Bounds along a uniform stretch of NeH⁹⁺

Two electrons move in the continuum around fixed nuclei: Ne and H are a distance R apart. In atomic units Ĥ = h₁ + h₂ + 1/r₁₂ + 10/R, with h = −∇²/2 − 10/r_Ne − 1/r_H, and the last term of Ĥ is the Coulomb energy among the centres. The point group is C∞v, of whose rotations about the z axis only multiples of 45° are used to sort the states. Enclose the lowest singlet and triplet at R = 0.3, 0.6 and 1.25, and the two-electron levels between those sizes.

Bounds are rounded outwards (lower ones down, upper ones up), with a²L rounded down and the tangents' coefficients up. Gaps come from the printed numbers.

Certified lower bounds on the lowest few levels of h are:

R | 1σ | 2σ | 1π | 3σ
0.3 | −53.334 | −15.773 | −14.570 | −14.061
0.6 | −51.672 | −14.967 | −13.929 | −13.575
1.25 | −50.806 | −13.538 | −13.272 | −13.138

The electrons' repulsion is positive, so filling those levels gives a lower bound, called bare. Bazley's bound restores part of the repulsion, by the Cauchy–Schwarz inequality 1/r₁₂ ≥ (Q r₁₂ Q)⁻¹ on a set Q of orbital pairs. Correlated Gaussians give the upper bound. If that lies below Bazley's bound ρ on the next level of the same symmetry (or a later one, if several are treated together), their residual, weighted by the inverse kinetic energy, gives a third lower bound (Temple and Lehmann). The lowest singlet has no node and so is totally symmetric, while for other spins the lower bounds are taken over every symmetry and Gaussians are tried in the likeliest. The leading configurations' weights are uncertified. These first tables omit the Coulomb energy among the centres, and give in brackets the gap to the upper bound as a share of the trial function's mean electron repulsion W.

R | lowest singlet found | W | bare | Bazley | ρ | best enclosure
0.3 | ¹Σ⁺ (1σ)² over 99% | 5.951 | −106.668 | −100.970 (7.1%) | −66.51 | [−100.5494031, −100.5493726] (0.00051%)
0.6 | ¹Σ⁺ (1σ)² over 99% | 5.937 | −103.344 | −97.684 (7.4%) | −57.57 (above three levels) | [−97.244553, −97.244511] (0.00071%)
1.25 | ¹Σ⁺ (1σ)² over 99% | 5.937 | −101.612 | −95.935 (7.2%) | −56.92 (above three levels) | [−95.507056, −95.507024] (0.00054%)

R | lowest triplet found | W | bare | Bazley | ρ | best enclosure
0.3 | ³Σ⁺ 1σ 2σ 98% | 2.206 | −69.107 | −66.843 (1.2%) | −65.43 | [−66.81988, −66.81600] (0.18%)
0.6 | ³Σ⁺ 1σ 2σ 98% | 1.987 | −66.639 | −64.594 (1.1%) | −63.27 | [−64.57520, −64.57262] (0.13%)
1.25 | ³Σ⁺ 1σ 2σ 86%, 1σ 3σ 12% | 1.837 | −64.344 | −62.411 (1.0%) | −61.91 | [−62.4096, −62.3920] (0.96%)

R | triplet − singlet with Bazley's bounds | with the best
0.3 | [33.7063726, 34.15400] | [33.7294926, 33.7334031]
0.6 | [32.650511, 33.11138] | [32.669311, 32.671933]
1.25 | [33.096024, 33.5430] | [33.097424, 33.115056]

Scaling lengths by R turns R²Ĥ into a kinetic energy plus R times a fixed potential, so for the total energy R²E is concave. At each size a, adding the centres' unrounded energy gives totals L ≤ E ≤ U. Chords of a²L bound R²E from below, and the trial function, of kinetic energy T, gives the tangent a²T + a(U − T)R from above. U is raised by 0.0001, which covers the rounding of T for R ≥ a/2.

a | singlet [L, U] | T | a²L | tangent | halfway to the next size
0.3 | [−67.2161, −67.2159] | 94.2099 | −6.0495 | 8.4789 − 48.4277R | E(0.45) ∈ [−87, −65]
0.6 | [−80.5779, −80.5777] | 93.8946 | −29.0081 | 33.8021 − 104.6833R | E(0.925) ∈ [−97, −73]
1.25 | [−87.5071, −87.5069] | 93.9061 | −136.7299 | 146.7283 − 226.7662R | —

a | triplet [L, U] | T | a²L | tangent | halfway to the next size
0.3 | [−33.4866, −33.4825] | 63.7797 | −3.0138 | 5.7402 − 29.1786R | E(0.45) ∈ [−51, −36]
0.6 | [−47.9086, −47.9058] | 61.0864 | −17.2471 | 21.9912 − 65.3953R | E(0.925) ∈ [−60, −44]
1.25 | [−54.4096, −54.3919] | 60.3522 | −85.0150 | 94.3004 − 143.4301R | —